Slowest relaxation of a stirred mixture of 3 species

N particles react by
A + B ⇌ B + C, k = 1 forward, 1 back
A + B ⇌ 2C, k = 3 forward, 3 back
A + C ⇌ 2B, k = 1 forward, 1 back
A + C ⇌ 2C, k = 3 forward, 3 back
2B ⇌ B + C, k = 1 forward, 1 back
at rates k·nn′/N, or k·n(n − 1)/N for like reactants. Bound the master equation's least nonzero decay rate Δ, over all compositions, as N → ∞.

All bounds are rounded outwards (lower ones down, upper ones up). The percentage width comes from the printed bounds.

Write dp/dt = −Hp/N. Detailed balance holds at A:B:C = 1:1:1, so H is similar to a sum of positive terms hᵢⱼ, one for each pair of particles. Two particles: H = [[4,0,0,−1,−6], [0,4,−2,0,−6], [0,−1,4,−1,0], [−1,0,−2,2,0], [−3,−3,0,0,12]] on AB,AC,BB,BC,CC; and H = 0 on any other pair. So a pair term has norm at most 15.237.

Upper bounds. The fractions obey a′ = −4ab − 4ac + b² + bc + 6c², b′ = −3ab + 2ac − 3b² + bc + 3c², c′ = 7ab + 2ac + 2b² − 2bc − 9c². Near an equilibrium, linear observables are eigenfunctions up to an error of order 1/√N, so each nonzero eigenvalue x of the linearized dynamics is at least Δ. Among the species present, its matrix is minus the Jacobian. For absent species it is instead minus the rate matrix of one such particle in that background, which counts as lost when a reaction leaves two of them. For example, by composition A:B:C,
1:0:0 has [[0,0,0], [0,4,0], [0,0,4]], x(x − 4)² = 0, so Δ ≤ 4.
1:1:1 has [[8,1,−9], [1,8,−9], [−9,−9,18]]/3, x(3x − 7)(x − 9) = 0, so Δ ≤ 7/3.

Lower bounds. H² sums products of pair terms that coincide (≥ 0), share one particle (T) or are disjoint (R ≥ 0). If T + tR ≥ κH for n particles and some fixed t, averaging over the n-subsets of N particles gives T + tR(n − 3)/(N − 3) ≥ κH(N − 2)/(n − 2). For large N the left side is at most H², so Δ ≥ κ/(n − 2). For n = 3, κ is the least generalized eigenvalue away from the zero mode. On the class of connected states on which H acts:
AAB,AAC,ABB,ABC,ACC,BBB,BBC,BCC,CCC: H = [[8,0,0,−1,−6,0,0,0,0], [0,8,−2,0,−6,0,0,0,0], [0,−2,12,−1,0,0,−2,−6,0], [−2,0,−2,10,0,−6,0,−8,−18], [−6,−6,0,0,20,0,−2,0,−18], [0,0,0,−1,0,12,−2,0,0], [0,0,−2,0,−2,−6,8,−2,0], [0,0,−6,−4,0,0,−2,16,0], [0,0,0,−3,−6,0,0,0,36]], T = [[32,0,0,−12,−72,6,12,8,126], [0,32,−24,0,−72,0,16,12,108], [0,−24,100,−10,10,12,−16,−60,18], [−24,0,−20,118,78,−84,26,−88,−540], [−72,−72,10,39,332,12,−40,0,−720], [2,0,4,−14,4,102,−28,6,18], [12,16,−16,13,−40,−84,54,−30,18], [8,12,−60,−44,0,18,−30,134,54], [42,36,6,−90,−240,18,6,18,918]], κ = −1.565
That proves nothing.

Lower bounds on Δ as n grows. Knabe's version uses only the n-particle gap ε and the pair term's norm, and the other columns are κ/(n − 2):
n | largest matrix | gap ε of H ≥ | Knabe (ε − 15.237)/(n − 2) | t = 0 | t = 1 | t = 100 | seconds
3 | 9 | 4.309 | none | fails (≈ −1.6) | fails (≈ −1.6) | fails (≈ −1.6) | 0.01
4 | 14 | 6.144 | none | fails (≈ −0.88) | fails (≈ −0.53) | 0.927 | 0.02
5 | 20 | 7.925 | none | fails (≈ −0.50) | 0.0342 | 1.63 | 0.02
7 | 35 | 11.89 | none | fails (≈ −0.075) | 0.737 | 2.20 | 0.02
10 | 65 | 18.89 | 0.456 | 0.232 | 1.39 | 2.316 | 0.04
15 | 135 | 30.97 | 1.21 | 0.464 | 1.86 | 2.3265 | 0.1
25 | 350 | 54.49 | 1.70 | 0.642 | 2.08 | 2.3296 | 0.6

So 2.3296 ≤ Δ ≤ 7/3, a width of 0.16% of the upper bound. A worst state (uncertified) at n = 25, t = 100 has mean composition 34:34:32%, against 33:33:33% (100% in all before rounding) for the best equilibrium above.